Blume–Emery–Griffiths model on the triangular lattice, with J₁, K₁ and D

The infinite triangular lattice consists of the integer points (x, y), with metric R² = x² + xy + y². Each site has a spin S = 0 or ±1, and H = Σ J SᵢSⱼ + Σ K Sᵢ²Sⱼ² + Σ D Sᵢ², counting each pair once, with couplings labelled by symmetry class.

class | R² | example | pairs per site
1 | 1 | (0,0) to (1,0) | 3

Bound the ground-state energy per site, E₀, for (J₁, K₁, D) = (3, 1, 1), (3, 1, 5) and (2, −1, 2).

With spatial averages Q = ⟨S²⟩, C = ⟨SᵢSⱼ⟩ and X = ⟨Sᵢ²Sⱼ²⟩, the energy per site is E = 3J₁C₁ + 3K₁X₁ + DQ. An inequality that holds in every state of a small cluster can be averaged over all the cluster's symmetry images. That makes it a linear constraint on these moments in any configuration, periodic or not. Below, a, b, c, … are the values on a cluster's sites, in order, and brackets give the classes of their pairs. Each step adds a constraint that the last optimum violates, and minimizes E again. The steps were picked from a wider search, with the final certificate known.

For (3, 1, 1), E = Q + 9C₁ + 3X₁. Term by term, E ≥ −9 at the moments (Q, C₁, X₁) = (0, −1, 0).
On the pair a (0,0), b (1,0) [in class 1], ab + a²b² ≥ 0 in all 3² states, so L₁ = C₁ + X₁ ≥ 0. It was −1 at the last optimum; now linear programming gives E ≥ −6 at (0, −1, 1).
On the sites of L₁, a² + b² − 2a²b² ≥ 0 in all 3² states, so L₂ = Q − X₁ ≥ 0. It was −1; now E ≥ −5 at (1, −1, 1).
On the equilateral triangle a (0,0), b (1,0), c (0,1) [all pairs in class 1], 2a² + 2b² + 2c² + 3ab + 3ac + 3bc − a²b² − a²c² − b²c² ≥ 0 in all 3³ states, so L₃ = 2Q + 3C₁ − X₁ ≥ 0. It was −2; now E ≥ −2 at (1, −1/2, 1/2).
On the sites of L₁, −a² − b² + a²b² ≥ −1 in all 3² states, so L₄ = 1 − 2Q + X₁ ≥ 0. It was −1/2; now E ≥ −4/3 at (2/3, −1/3, 1/3).
The certificate is E + 4/3 = (7/2)L₁ + (11/6)L₃ + (4/3)L₄, in which no term is negative. From above, a search of periodic cells suggests S = −1 where x − y ≡ 0 mod 3; S = +1 for 2; otherwise S = 0 (3-site √3×√3 cell). Per cell SᵢSⱼ sums to −3 over 9 pairs, which matches the optimum, so E₀ = −4/3.
Relative to the ordering energy (a uniformly random configuration’s energy minus this one’s), 2 + 4/3 = 10/3, the gap went 230%, 140%, 110%, 20%, 0, and dropping one constraint reopens it to 35% (L₁), 110% (L₃) or 20% (L₄). For general couplings the multipliers are (6K₁ + D)/2 on L₁, (6J₁ − 6K₁ − D)/6 on L₃ and (3J₁ − 3K₁ − 2D)/3 on L₄. Varying K₁ alone, the proof holds for −1/6 ≤ K₁ ≤ 7/3. Below −1/6 the structure is beaten by S = −1 where y ≡ 0 mod 2; otherwise S = +1 (2-site cell), with moments (1, −1/3, 1). Above 7/3 it is beaten by S = 0 everywhere, with moments (0, 0, 0).

For (3, 1, 5), E = 5Q + 9C₁ + 3X₁. With L₁ to L₄, E ≥ 0 at (0, 0, 0).
The certificate is E = (9/2)L₁ + (3/2)L₃ + 2Q. Take S = 0 everywhere. Per cell SᵢSⱼ sums to 0 over 3 pairs, which matches the optimum, so E₀ = 0.
Relative to the ordering energy, 14/3, dropping one constraint reopens the gap to 11% (L₁) or 21% (L₃). For general couplings the multipliers are (3J₁ + 9K₁)/4 on L₁, (3J₁ − 3K₁)/4 on L₃ and (3K₁ + 2D − 3J₁)/2 on Q. Varying D alone, the proof holds for D ≥ 3. Below 3 the structure is beaten by S = −1 where x − y ≡ 0 mod 3; S = +1 for 2; otherwise S = 0 (3-site √3×√3 cell), with moments (2/3, −1/3, 1/3).

For (2, −1, 2), E = 2Q + 6C₁ − 3X₁. With L₁ to L₄, E ≥ −3 at (1, −1/3, 1).
The certificate is E + 3 = 2L₃ + 2(1 − Q) + (1 − X₁). Take S = −1 where y ≡ 0 mod 2; otherwise S = +1 (2-site cell). Per cell SᵢSⱼ sums to −2 over 6 pairs, which matches the optimum, so E₀ = −3.
Relative to the ordering energy, 3, dropping one constraint reopens the gap to 133% (L₃). As C₁ = −1/3 + (1/3)L₃ + (2/3)(1 − Q) − (1/3)(1 − X₁), any configuration within ε of E₀ has −1/3 − (1/3)ε ≤ C₁ ≤ −1/3 + (1/3)ε.

The searches whose results were kept took 0.01 s, with candidate clusters and inequalities already listed.